Quantum free energy of a fourfold warped Mexican hat at T = 1

With ħ and Boltzmann's constant 1, H = (p_x² + p_y²)/2 + V on the whole plane, and V = −(1/2)x² − (1/2)y² + (x² + y²)² + x²y². Bound F = −T ln Z, where Z = tr e^(−H/T).

Bounds are rounded outwards (lower ones down, upper ones up), and the gaps between them come from the printed numbers, unless stated otherwise.

Expanded, V = x⁴ + 3x²y² + y⁴ − (1/2)x² − (1/2)y².

Take a Gaussian state centred at 0 with covariances [2/7, 0; 0, 2/7] in position and [7/5, 0; 0, 7/5] in momentum. By Wick, ⟨x⁴⟩ = 12/49, ⟨x²y²⟩ = 4/49, ⟨y⁴⟩ = 12/49, ⟨x²⟩ = 2/7 and ⟨y²⟩ = 2/7, so ⟨H⟩ = 7/5 + 12/49 + 12/49 + 12/49 − 1/7 − 1/7 = 453/245. The covariances' product has eigenvalues (n + ½)² = 2/5, 2/5, and those Bose occupations give the entropy S = Σ[(n + 1)ln(n + 1) − n ln n] ≈ 0.8172. Any state has ⟨H⟩ − TS ≥ F (Gibbs–Bogoliubov), so F ≤ 1.0318.

Oscillator states |n,m⟩ of frequencies 2 and 2 have ⟨H⟩ = (3/8)n² + (3/4)nm + (3/8)m² + (3/2)n + (3/2)m + 21/16, whose lowest values are 1.313, 3.188, 3.188, 5.813, 5.813, 5.813. By Peierls's inequality their Boltzmann factors sum to at most Z, so all those with n, m ≤ 17 together give F ≤ 1.0187.

From below, V = (17/14)x² + (17/14)y² − 36/49 + P with P = (x² + y² − 6/7)² + (xy)² ≥ 0. Dropping P lowers every level, and leaves a harmonic well with floor −36/49 and ω² = 17/7, 17/7. The floor plus Σ T ln(2 sinh(ω/2T)), about −0.73469 + 0.54287 + 0.54287, gives F ≥ 0.3510.

Golden–Thompson, tr e^(A+B) ≤ tr e^A e^B, puts F above its classical value: Z ≤ (T/2π) ∫e^(−V/T). The first factor is 0.159155, and interval arithmetic puts the integral at most 3.5124, so F ≥ 0.5815.

Jensen's inequality for paths about their centroid (Feynman–Hibbs) smears V with variance 1/(12T) = 1/12 into x⁴ + 3x²y² + y⁴ + (1/4)x² + (1/4)y² − 1/48. The same formula then bounds Z from below, with an integral of at least 2.3622, so F ≤ 0.9783.

Another split, picked for its gap in a larger basis, is V = (13/2)x² + (13/2)y² − 49/4 + P with P = (x² + y² − 7/2)² + (xy)². Now keep P, and let Π project on the harmonic well's states of few quanta. The levels of ΠHΠ bound F from above. Replacing P by the smaller PΠ(ΠPΠ)⁻¹ΠP (Bazley–Fox) bounds it from below, and changes only finitely many harmonic levels, so the rest sum exactly. Gaps are relative to the estimated mean energy above V's minimum, Δ ≈ 1.94.
quanta | states | F ≥ | F ≤ | gap/Δ | time
1 | 3 | −2.766 | 1.600 | 225% | 0.01 s
2 | 6 | −0.208 | 1.150 | 70% | <0.01 s
4 | 15 | 0.938 | 0.964 | 1.3% | 0.01 s
6 | 28 | 0.95066 | 0.95155 | 0.046% | 0.01 s
8 | 45 | 0.95083 | 0.95097 | 0.0072% | 0.02 s
12 | 91 | 0.9508589 | 0.9508601 | 6.2×10⁻⁵% | 0.05 s
16 | 153 | 0.9508591 | 0.9508592 | 5.2×10⁻⁶% | 0.1 s
With 15 states the first levels lie in [1.2747, 1.2754], [3.05, 3.13], [3.05, 3.13], [5.11, 5.16], [5.35, 5.39], [5.66, 5.73]. With the first split, 45 states would leave an unrounded gap of 0.29% of Δ. That split's harmonic bound beats the first row's lower bound.

These are the bounds on F over a range of temperatures, with each simple method's parameters chosen anew.
T | harmonic: F ≥ | classical: F ≥ | 153 states | Gaussian: F ≤ | Peierls: F ≤ | Hibbs: F ≤
2 | −1.398 | −0.738 | [−0.468, −0.467] | −0.293 | −0.346 | −0.460
1 | 0.351 | 0.581 | [0.950, 0.951] | 1.032 | 1.019 | 0.979
1/2 | 0.790 | 0.743 | [1.248, 1.249] | 1.290 | 1.290 | 1.349
1/4 | 0.849 | 0.580 | [1.274, 1.275] | 1.313 | 1.312 | 1.782